Completing the square for He₂H₂⁵⁺ as a piece of the face-centred cubic lattice

Nuclei 1–4, of charges 2, 2, 1, 1, are fixed at (0,1,1), (1,0,1), (1,1,0) and (1,1,2), in units of 1.2/√2. An electron in ℝ³, at distances r₁, …, r₄ from them, has H = −½Δ − 2/r₁ − 2/r₂ − 1/r₃ − 1/r₄ in atomic units. We bound its ground energy E from below by an inequality that holds point by point.

Bounds are rounded outwards (lower ones down, upper ones up), and the proved floor on W also leaves a small margin. Gaps, and the percentages of them closed, come from the printed numbers.

For any real vector field F, ‖∇ψ + Fψ‖² ≥ 0 shows that E is at least the infimum of W = V + ½div F − ½|F|², V being H's potential. With unit vectors uᵢ pointing away from the nuclei, div uᵢ = 2/rᵢ. So F = 2u₁ + 2u₂ + u₃ + u₄ cancels V exactly, but reaches |F| = 6 far away and proves only E ≥ −18.

The point group C₂v makes the sites within {1,2} and {3,4} equivalent. The distances are
site | to 1 | to 2 | to 3 | to 4
1 | 0 | 1.2 | 1.2 | 1.2
3 | 1.2 | 1.2 | 0 | 1.70

Keep those cusps but let F = Σ fᵢuᵢ weaken with tᵢ = rᵢ/(rᵢ + 1). Then V + ½div F = Σ [(fᵢ − Zᵢ)/rᵢ + ½uᵢ·∇fᵢ], Zᵢ being the charges. Tuning the coefficients, and then searching among round ones nearby, gives
f₁ = 2 − 4.1t₁ − 3.4t₁² + 3.6t₁t₂ + 2.3t₁(t₃+t₄),
f₃ = 1 − 0.5t₃ − 1.7t₃² + 0.5t₃(t₁+t₂) − 0.8t₃t₄,
and the others by symmetry. Far away every t is 1, so Σ fᵢ = 2×2.7 + 2×(−1) = 3.4 and W = −5.78. At some nearer points, in floating point, with W from the two rounded columns before it:
point | all tᵢ | all fᵢ | V + ½div F | ½F² | W
centroid | 0.40 0.40 0.47 0.47 | 1.26 1.26 0.39 0.39 | −5.611 | 0.375 | −5.986
midway 1–2 | 0.38 0.38 0.51 0.51 | 1.37 1.37 0.29 0.29 | −5.667 | 0.055 | −5.722
midway 1–3 | 0.38 0.51 0.38 0.57 | 1.49 0.83 0.57 0.24 | −4.848 | 0.994 | −5.842
midway 3–4 | 0.46 0.46 0.46 0.46 | 1.13 1.13 0.45 0.45 | −4.819 | 1.275 | −6.094
1 beyond 1, seen from the centroid | 0.50 0.68 0.67 0.67 | 1.86 0.95 −0.06 −0.06 | −1.710 | 3.627 | −5.337
At a nucleus W stays finite, but can depend on the direction of approach: −5.40 ± 0.63 at 1 and −5.49 ± 0.59 at 3. The lowest value that a search finds is −6.140, at the distances 0.48, 1.2, 1.0, 1.0 from the nuclei. Points prove nothing between them, so interval arithmetic covers space, up to symmetry, with about 40000 boxes, and proves W ≥ −6.15 in all of them and beyond. Hence E ≥ −6.15.

W is concave in the coefficients, so tuning them is a convex problem. The proved floors below come from unrounded coefficients, tuned with a penalty on their size and a margin far away to spare boxes; the last column is the optimum without those, on sample points and uncertified. If ten million boxes give no proof, the penalty is raised, and the table counts only the last try. Gaps are measured from the top of −5.8802 ≤ E ≤ −5.8743, which 15 Sturmian shells give in 2.1 s.
terms in fᵢ | coefficients | E ≥ | gap/(−E) | boxes | time | optimum
tᵢ | 2 | −10.03 | 71% | 2000 | 0.2 s | −9.97
up to tᵢ² | 4 | −8.51 | 45% | 4000 | 0.2 s | −8.40
up to tᵢ⁴ | 8 | −6.85 | 17% | 30000 | 0.7 s | −6.83
up to tᵢ², tᵢtⱼ | 8 | −6.14 | 4.5% | 70000 | 0.7 s | −6.12
up to tᵢ³, tᵢtⱼ | 10 | −6.09 | 3.7% | 80000 | 1.1 s | −6.07
up to tᵢ⁴, tᵢtⱼ, tᵢ²tⱼ, tᵢtⱼ² | 20 | −5.945 | 1.2% | 500000 | 2.6 s | −5.943

From the optimum −8.40, two more powers of tᵢ close 62% of the gap, and the products tᵢtⱼ instead close 90%. Leaving out one product and its symmetric partners lowers the optimum −6.12 to −6.68 for t₁t₃ (1.2 apart) and −6.48 for t₁t₂ (1.2 apart), but widens the fourth row's optimal gap by under a fifth for t₃t₄ (1.70 apart).